Entropy of a five-state model with exclusions on the square lattice

Each site of the infinite square lattice is in one of the states a, b, c, d, e. Nearest neighbours may not form the pairs ae, bb, bd, cc, cd, ce or dd, in either order. All allowed configurations have weight 1. Bound κ = lim Z^(1/N), where Z sums these weights on a rectangle of N sites with free boundaries. The entropy per site is ln κ.

Bounds are rounded outwards (lower ones down, upper ones up), and the gaps between them come from the printed numbers.

Let λₙ and μₙ be the growth factors of Z per row on an open strip and on a cylinder, with rows of n sites. Building Z column by column instead uses a matrix S that is symmetric, because the weights are mirror symmetric. Rayleigh's principle for S, with half of a strip as trial vector, gives κ^(n−m) ≥ λₙ/λₘ for odd m < n, and tr Sⁿ gives κⁿ ≤ μₙ for even n (Calkin–Wilf).

Each growth factor is the top eigenvalue of a transfer matrix T. Rows equivalent under spatial symmetry form one class, as do those joined by a slash, which continue alike. Entry (i, j) sums the weights of all rows of class j that can follow one of class i. Rows that are forbidden, or that nothing can follow, are left out.

Strip of 1, on a, b, c, d, e: T = [1 1 1 1 0; 1 0 1 0 1; 1 1 0 0 0; 1 0 0 0 1; 0 1 0 1 1] has the characteristic factor x⁴ − 3x³ − 2x² + 7x − 2, so λ₁ ≈ 2.9520.
Strip of 2, on aa, ab, ac, ad, bc, be, de, ee: T = [1 2 2 2 2 0 0 0; 1 1 2 1 1 1 1 0; 1 2 1 1 1 0 0 0; 1 1 1 1 0 1 1 0; 1 1 1 0 1 1 0 0; 0 1 0 1 1 1 1 1; 0 1 0 1 0 1 1 1; 0 0 0 0 0 2 2 1] maps (47, 39, 33, 30, 26, 24, 20, 16) to (303, 252, 214, 193, 169, 155, 129, 104), so 193/30 ≤ λ₂ ≤ 104/16. Numerically, λ₂ ≈ 6.4629. Closing it changes nothing, so μ₂ = λ₂.
Cylinder of 3, on aaa, aab, aac, aad, abc, bee/dee, eee: T = [1 3 3 3 6 0 0; 1 2 3 2 4 0 0; 1 3 2 2 4 0 0; 1 2 2 2 2 0 0; 1 2 2 1 3 0 0; 0 0 0 0 0 4 1; 0 0 0 0 0 6 1] has the characteristic factor x² − 11x + 1, so μ₃ = (11 + 3√13)/2 ≈ 10.908.

Each eigenvalue lies between a Rayleigh quotient and the largest ratio (Tv)ᵢ/vᵢ of a positive vector (Collatz–Wielandt), and what follows uses those enclosures unrounded, or the exact values. The table takes the best m, and gives the least gap so far in ln κ over the entropy, Δ ≈ 0.830 per site. The time at n = 5 includes finding μ₅.
n | m | κ ≥ | κ ≤ | gap/Δ | time
2 | 1 | 2.1893 | 2.5423 | 18% | <0.01 s
3 | 1 | 2.2280 | – | 16% | <0.01 s
4 | 3 | 2.2844 | 2.3249 | 2.1% | 0.02 s
5 | 3 | 2.2872 | – | 2.0% | 0.07 s
6 | 5 | 2.2918 | 2.3009 | 0.48% | 0.6 s
7 | 5 | 2.2921 | – | 0.46% | 0.7 s
8 | 7 | 2.2928 | 2.2957 | 0.15% | 19 s

Parity matters here: μ₃^(1/3) = 2.218 is below κ. The trial vector may also weight the states a, b, c, d, e along each side of the strip: (6, 5, 5, 4, 3) lifts √(λ₃/λ₁) from 2.2280 to 2.2884, and (4, 4, 3, 3, 2) lifts √(λ₅/λ₃) from 2.2872 to 2.2928.

Altogether 0.8297 ≤ ln κ ≤ 0.8311. With activities exp(∓0.1) for state a, μ₈ gives κ ≤ 2.1788 and κ ≤ 2.4286. By convexity, with κ ≥ 2.2928, its share ρ of the sites obeys 0.509 ≤ ρ ≤ 0.576.